Magnetization steps of spins 1 on a three-armed dendrimer

All 10 sites have spin s = 1. H = Σ J Sᵢ·Sⱼ over 9 bonds:
J = 1 on 1–2, 1–3, 1–4, 2–5, 2–6, 3–7, 3–8, 4–9, 4–10
Bound the lowest energy E(S) of each total spin. With M the total Sᶻ, which M are provably the ground state's in H − hM?

Bounds on E(S) are rounded outwards (lower ones down, upper ones up). Gaps, steps and percentages come from the printed numbers.

The polarized state has E(10) = 9×1 = 9. A magnon Σ uᵢS⁻ᵢ lowers this by ε if εuᵢ = Σⱼ J sⱼ(uᵢ − uⱼ). Here Σⱼ J sⱼ is 3 on {1,2,3,4} and 1 on {5…10}, which leads to ε(ε − 1)³(ε − 2)(ε − 5)(ε² − 4ε + 1)² = 0. The largest ε is 5. With each spin split into 2s spins 1/2, magnons are bosons whose hard cores and SᶻSᶻ repulsion (J > 0) only raise the energy, so E(10 − k) ≥ 9 − 5k, and ε is the saturation field. A mode with this ε has u = 6 on {1}, 1 on {5…10} and −4 on {2,3,4}.

For S = 5, split H − 2.25M into solvable pieces, whose minima add up to a lower bound. S(A) sums the spins on the sites A, and a ⊗ b → c gives the sizes of two spins and of their sum. M′ is a piece's own M:
  0.75 S₁·S(2,3,4) is least at 1 ⊗ 3 → 2: 0.75×(−4) = −3
  0.75 S₂·S(5,6) − 1.5M′ is least at 1 ⊗ 2 → 1: 0.75×(−3) − 1.5×1 = −3.75; likewise S₃·S(7,8) and S₄·S(9,10)
  0.25 S₂·S(1,5,6) − 0.75M′ is least at 1 ⊗ 3 → 2: 0.25×(−4) − 0.75×2 = −2.5; likewise S₃·S(1,7,8) and S₄·S(1,9,10)
Bonds in several pieces get their full J: 0.75 + 0.25 = 1 on 1–2, 2–5 (and bonds equivalent by symmetry). The pieces' fields total 3×0.75 = 2.25 on 1; 1.5 + 0.75 = 2.25 on 2…10. The sum is −3 − 3×3.75 − 3×2.5 = −21.75, so at M = S, E(S) ≥ −21.75 + 2.25S.

A moment bound minimizes ⟨H⟩ requiring only ⟨O†O⟩ ≥ 0 for spin polynomials O of a given degree (at degree 3, scalars and vectors on connected sites), and that S² acts as S(S+1) in the moments used. From degree 2 it also uses two facts about a sector's lowest state: ⟨[H, Sᵢ·Sⱼ×Sₖ]⟩ = 0, and ⟨[O, [H, O]]⟩ ≥ 0 for O = Σ c Sᵢ·Sⱼ. At S = 5 the sizes are 7 (<0.1 s), 86 (0.1 s) and 154 (0.1 s) moments. Certified bounds on E(S), with the pieces retuned for each S:
S | multiplets | magnons ≥ | pieces ≥ | degree 1 ≥ | degree 2 ≥ | degree 3 ≥ | trial ≤
9 | 9 | 4.000 | 3.600 | −6.470 | 3.879 | 3.999 | 4.000
8 | 45 | −1.000 | −1.500 | −10.100 | −0.358 | −0.141 | −0.109
7 | 155 | −6.000 | −5.572 | −13.285 | −3.917 | −3.672 | −3.610
6 | 405 | −11.000 | −8.250 | −16.043 | −6.985 | −6.743 | −6.674
5 | 837 | −16.000 | −10.500 | −17.895 | −9.612 | −9.392 | −9.332
4 | 1398 | −21.000 | −12.000 | −17.288 | −11.743 | −11.712 | −11.705
3 | 1890 | −26.000 | −12.000 | −16.651 | −11.430 | −11.366 | −11.326
2 | 2025 | −31.000 | −12.000 | −15.976 | −11.104 | −11.001 | −10.919
1 | 1585 | −36.000 | −12.000 | −15.246 | −10.765 | −10.617 | −10.510
0 | 603 | −41.000 | −12.000 | −14.165 | −10.351 | −10.138 | −9.860

Relative to the spectrum's width, about 9 + 11.705 = 20.705, the worst gaps to the trial energies are 150% for magnons (at S = 0), 10% for pieces (at S = 0), 51% for degree 1 (at S = 9), 2.4% for degree 2 (at S = 0) and 1.3% for degree 3 (at S = 0).

M = S is lowest wherever its trial energy − hS is below the lower bound − hS′ of every other spin S′. That proves these steps below saturation:
  M = 4 between h = 0 and −9.392 + 11.705 = 2.313
  M = 5 between h = −9.332 + 11.712 = 2.38 and −6.743 + 9.332 = 2.589
  M = 6 between h = −6.674 + 9.392 = 2.718 and −3.672 + 6.674 = 3.002
  M = 7 between h = −3.61 + 6.743 = 3.133 and −0.141 + 3.61 = 3.469
  M = 8 between h = −0.109 + 3.672 = 3.563 and 4 + 0.109 = 4.109
  M = 9 between h = 4 + 0.141 = 4.141 and 9 − 4 = 5
The widest of these, at 2/5 of the full M, spans 46% of the saturation field. With the upper and lower bounds swapped, the same test shows that S = 0, 1, 2 and 3 are never lowest at any h ≥ 0. The graph is bipartite, so Lieb–Mattis gives S = 4 at h = 0 without any numerics.